Quantum bond vibrations in a C₁₆H₁₂ skeleton with one four-membered ring, one five-membered ring and one six-membered ring

In a Su–Schrieffer–Heeger model without Coulomb terms, 16 π electrons in all, each of spin ½, move on 16 carbon atoms, bonded along 1–2–3–4–5–6–7–8–9–10–11–12–13–14–7, 3–16, 6–15–9, 8–11. The one-electron matrix h has −t on each of the 18 bonds, and each t is the coordinate of its own untruncated oscillator, with the potential (t − 1)²/κ and the quantum ω. In units of an unstrained bond's hopping, κ = 0.6 and ω = 0.05. Enclose the ground energy E, counted from the free oscillators' zero-point energy.

Bounds are rounded outwards (lower ones down, upper ones up), and both terms of a bond's energy are rounded so as to lower it. The tables' gaps come from the printed numbers.

At t = 1, det(x + h) = x¹⁶ − 18x¹⁴ + 125x¹² − 2x¹¹ − 429x¹⁰ + 16x⁹ + 773x⁸ − 46x⁷ − 719x⁶ + 62x⁵ + 317x⁴ − 36x³ − 52x² + 6x + 1. The occupied Hückel levels are −2.569, −1.993, −1.678, −1.565, −1.044, −0.744, −0.604, −0.232, which before rounding give −20.859. A Lewis structure that doubles 1–2, 3–16, 4–5, 6–15, 7–14, 8–11, 9–10, 12–13, at t = 1.6, gives E ≤ −8·2.6 = −20.8.

At any geometry the electrons' energy is at least −tr|X|, with X = h − μ, and tr|X| ≤ tr(A + XA⁻¹X)/2 for every matrix A > 0. That is quadratic in the t's, so H lies above a set of softened harmonic oscillators. For μ = 0 and a diagonal A, each atom adds −A/2. A bond gains −ct², with c the mean of 1/A on its two atoms, and its ground energy is −c/(1 − κc) + (ω/2)(√(1 − κc) − 1).
A = 2.1, as in McClelland's bound, gives E ≥ −16·1.05 − 18(0.6667 + 0.0039) = −28.8708. Better, take A = 1.5 on the two atoms with one bond, 2 on the eight atoms with two bonds and 2.4 on the six atoms with three bonds:
one bond of type 1–2: c = 7/12, 1 − κc = 13/20, energy −0.8975 − 0.0049
one bond of type 1–3: c = 13/24, 1 − κc = 27/40, energy −0.8025 − 0.0045
three bonds of type 2–2: c = 1/2, 1 − κc = 7/10, energy −0.7143 − 0.0041
nine bonds of type 2–3: c = 11/24, 1 − κc = 29/40, energy −0.6322 − 0.0038
four bonds of type 3–3: c = 5/12, 1 − κc = 3/4, energy −0.5556 − 0.0034
So E ≥ −(2·1.5 + 8·2 + 6·2.4)/2 − 1·0.9024 − 1·0.807 − 3·0.7184 − 9·0.636 − 4·0.559 = −28.5246.

From above, relaxing the bonds to t = 1 + κp, with p the bond order, moves the levels to −3.37, −2.68, −2.25, −2.12, −1.52, −1.12, −0.95, −0.47, at an elastic cost of 4.099. From the unrounded levels, that determinant gives E ≤ −24.865, and mixing in states with one phonon and one electron–hole pair gives E ≤ −24.892 (40 ms). The unrounded levels' HOMO–LUMO gap goes from 0.328 to 0.777. The tables give upper minus lower bound relative to the upper bound's gain over Hückel, here 4.033. The choice A = |X|, with μ at the Fermi level, makes the inequality exact at one geometry. At the relaxed one its diagonal is 1.47, 1.88, 2.17, 1.73, 1.79, 2.04, 2.11, 1.90, 2.00, 1.47, 2.03, 1.78, 1.85, 1.77, 1.70, 1.29. The first two rows are worked above, and each later bound is a separate certificate with a full matrix A.
A | E ≥ | gap
a number | −28.8708 | 99%
by number of bonds | −28.5246 | 90%
|X| with every t ≈ 1.35 | no bound: the oscillators are unstable | undefined
|X| at the relaxed geometry | −25.004 | 2.8%
optimized (0.1 s) | −25.001 | 2.7%

At the relaxed geometry the comparison potential touches the true one and is convex, so for classical nuclei that geometry is the global minimum (to 10⁻⁶ in energy). The optimized A leaves frequencies of 0.29 to 0.87 times ω. Against the determinant it loses 0.136, 1.9% of that in the potential's minimum and 98.1% in zero-point energy, while the phonon admixture gains 0.027. Uncertified:
bonds | Hückel p | relaxed t | mean t in the lower bound
1–2 | 0.91 | 1.56 | 1.56
2–3 | 0.40 | 1.20 | 1.20
3–4 | 0.45 | 1.23 | 1.24
3–16 | 0.79 | 1.51 | 1.51
4–5 | 0.77 | 1.50 | 1.49
5–6 | 0.50 | 1.26 | 1.26
6–7 | 0.42 | 1.22 | 1.23
6–15 | 0.64 | 1.44 | 1.42
7–8 | 0.64 | 1.41 | 1.40
7–14 | 0.53 | 1.32 | 1.32
8–9 | 0.26 | 1.10 | 1.12
8–11 | 0.52 | 1.33 | 1.32
9–10 | 0.67 | 1.47 | 1.45
9–15 | 0.59 | 1.30 | 1.31
10–11 | 0.35 | 1.15 | 1.17
11–12 | 0.67 | 1.43 | 1.42
12–13 | 0.59 | 1.34 | 1.35
13–14 | 0.73 | 1.45 | 1.44

one change | range of relaxed t | E ≥, relaxed A | E ≥, optimized A | E ≤ | gap
ω = 0.03 | as above | −24.949 | −24.947 | −24.881 | 1.6%
ω = 0.3 | as above | −25.696 | −25.618 | −25.008 | 15%
ω = 0.5 | as above | −26.249 | −26.067 | −25.084 | 23%
ω = 1 | as above | −27.632 | −27.085 | −25.234 | 42%
κ = 0.1 | 1.02 to 1.09 | −21.545 | −21.545 | −21.520 | 3.8%
κ = 0.2 | 1.05 to 1.18 | −22.232 | −22.231 | −22.185 | 3.5%
κ = 0.3 | 1.06 to 1.28 | −22.921 | −22.920 | −22.855 | 3.3%
κ = 1.2 | 1.15 to 2.15 | unstable | −29.261 | −29.084 | 2.2%
κ = 1.5 | 1.18 to 2.44 | unstable | −31.439 | −31.228 | 2.0%